A Landau-level droplet of seven spin-polarized fermions at L = 45 with Coulomb repulsion: bounds from smaller clusters

Seven spin-polarized fermions in the plane are restricted to one Landau level, with orbitals of angular momentum 0, 1, 2, … and total angular momentum L = 45, which leaves 733 states. A pair of relative angular momentum m (odd) has the energy V_m = (2m − 1)!!/(2m)!!, which is 1/r in the lowest level, scaled. Bound the least interaction energy E.

Bounds are rounded outwards (lower ones down, upper ones up), the certificate's constant down, and the first term of each S(x) up. Gaps come from the printed numbers.

The energy is Σ V_m n_m, where n_m ≥ 0 is the mean number of pairs with that m, so conditions on the n_m bound it from below. The m of the 21 pairs sum to 7/2 times the part of L that isn't in the centre of mass, so Σ m n_m ≤ 7·45/2 = 157.5, a mean m ≤ 15/2. The optimum, on the convex hull of V_m, is n₇ = 15.75 and n₉ = 5.25, with V₇ = 429/2048 and V₉ ≈ 0.1855, so E ≥ 15.75·(429/2048) + 5.25·0.1855 → 4.27.

The guiding-centre structure factor at wave number √x is a mean square. Averaged over directions, that says S(x) = 3.5 exp(x/2) + Σ n_m L_m(x) ≥ 0, with Laguerre's L_m. With the first term rounded up, that optimum has S(0.5) ≈ 4.5 + 15.75·(−0.518) + 5.25·(−0.453) ≈ −6.0. Imposing it at 19 points up to x = 5 gives 4.90, at n₃ ≈ 7.74, n₅ ≈ 4.77 and n₁₃ ≈ 8.50 (rounded afterwards). The rounded certificate is V_m ≥ 0.3762 − 0.0157 m + 0.117 L_m(0.5) for m = 1, 3, …, 45, so E ≥ 21·0.3762 − 0.0157·157.5 − 0.117·4.5 ≥ 4.90.

Clusters give another bound. Let e_k(M) be the least energy of k particles with angular momentum M. Any k of the seven have the same energy per pair as the whole, and a mean internal M ≤ 45(k − 1)/6, so the lower convex hull of e_k over all M ≤ 45 bounds that energy. Only M near the mean are listed, but the hull also takes in the others, bounded by diagonalization or by the hull for k − 1.
k = 3, mean M ≤ 15: for M = 10 to 20, e₃ ≥ 0.8085, 0.7785, 0.6986, 0.6986, 0.6823, 0.6234, 0.6234, 0.6117, 0.5682, 0.5682, 0.5597. The hull rests on M = 15, so E ≥ (21/3)·0.6234 ≥ 4.36.
k = 4, mean M ≤ 45/2: for M = 18 to 27, e₄ ≥ 1.4733, 1.4733, 1.4423, 1.4038, 1.3289, 1.3289, 1.305, 1.2838, 1.219, 1.219. The hull rests on M = 22 and 26, so E ≥ (21/6)·[(7/8)·1.3289 + (1/8)·1.219] ≥ 4.60.
k = 5, mean M ≤ 30: for M = 25 to 35, e₅ ≥ 2.5357, 2.5227, 2.4924, 2.4533, 2.4124, 2.2875, 2.2875, 2.2562, 2.2183, 2.17, 2.1172. The hull rests on M = 30, so E ≥ (21/10)·2.2875 ≥ 4.80.
k = 6, mean M ≤ 75/2: for M = 33 to 42, e₆ ≥ 3.8574, 3.8388, 3.7117, 3.7077, 3.6774, 3.6289, 3.5096, 3.4623, 3.4623, 3.4266. The hull rests on M = 35 and 39, so E ≥ (21/15)·[(3/8)·3.7117 + (5/8)·3.5096] ≥ 5.01.

From above, the best single configuration, in the orbitals 0, 5, 6, 7, 8, 9, 10, has n₁, n₃, …, n₁₅ ≈ 2.65, 4.59, 3.52, 1.86, 1.54, 1.93, 2.00, 1.65 and, from all its unrounded n_m, E ≤ 5.35. Diagonalization gives 1.45, 6.04, 3.40, 1.82, 1.80, 1.92, 1.71, 1.27 and E ≤ 5.15.
bound | largest matrix | E ≥ | gap/5.15 | time
pairs | 1 | 4.27 | 17% | –
pairs and S(x) | 1 | 4.90 | 4.9% | 10 ms
k = 3 | 33 | 4.36 | 15% | 20 ms
k = 4 | 249 | 4.60 | 11% | 90 ms
k = 5 | 1115 | 4.80 | 6.8% | 2 s
k = 6 | 1206 | 5.01 | 2.7% | 2 s

For L = 42 to 47, the best of these methods, rerun at each L, put E in [5.19, 5.41], [5.13, 5.33], [5.07, 5.27], [5.01, 5.15], [4.96, 5.15], [4.90, 5.11].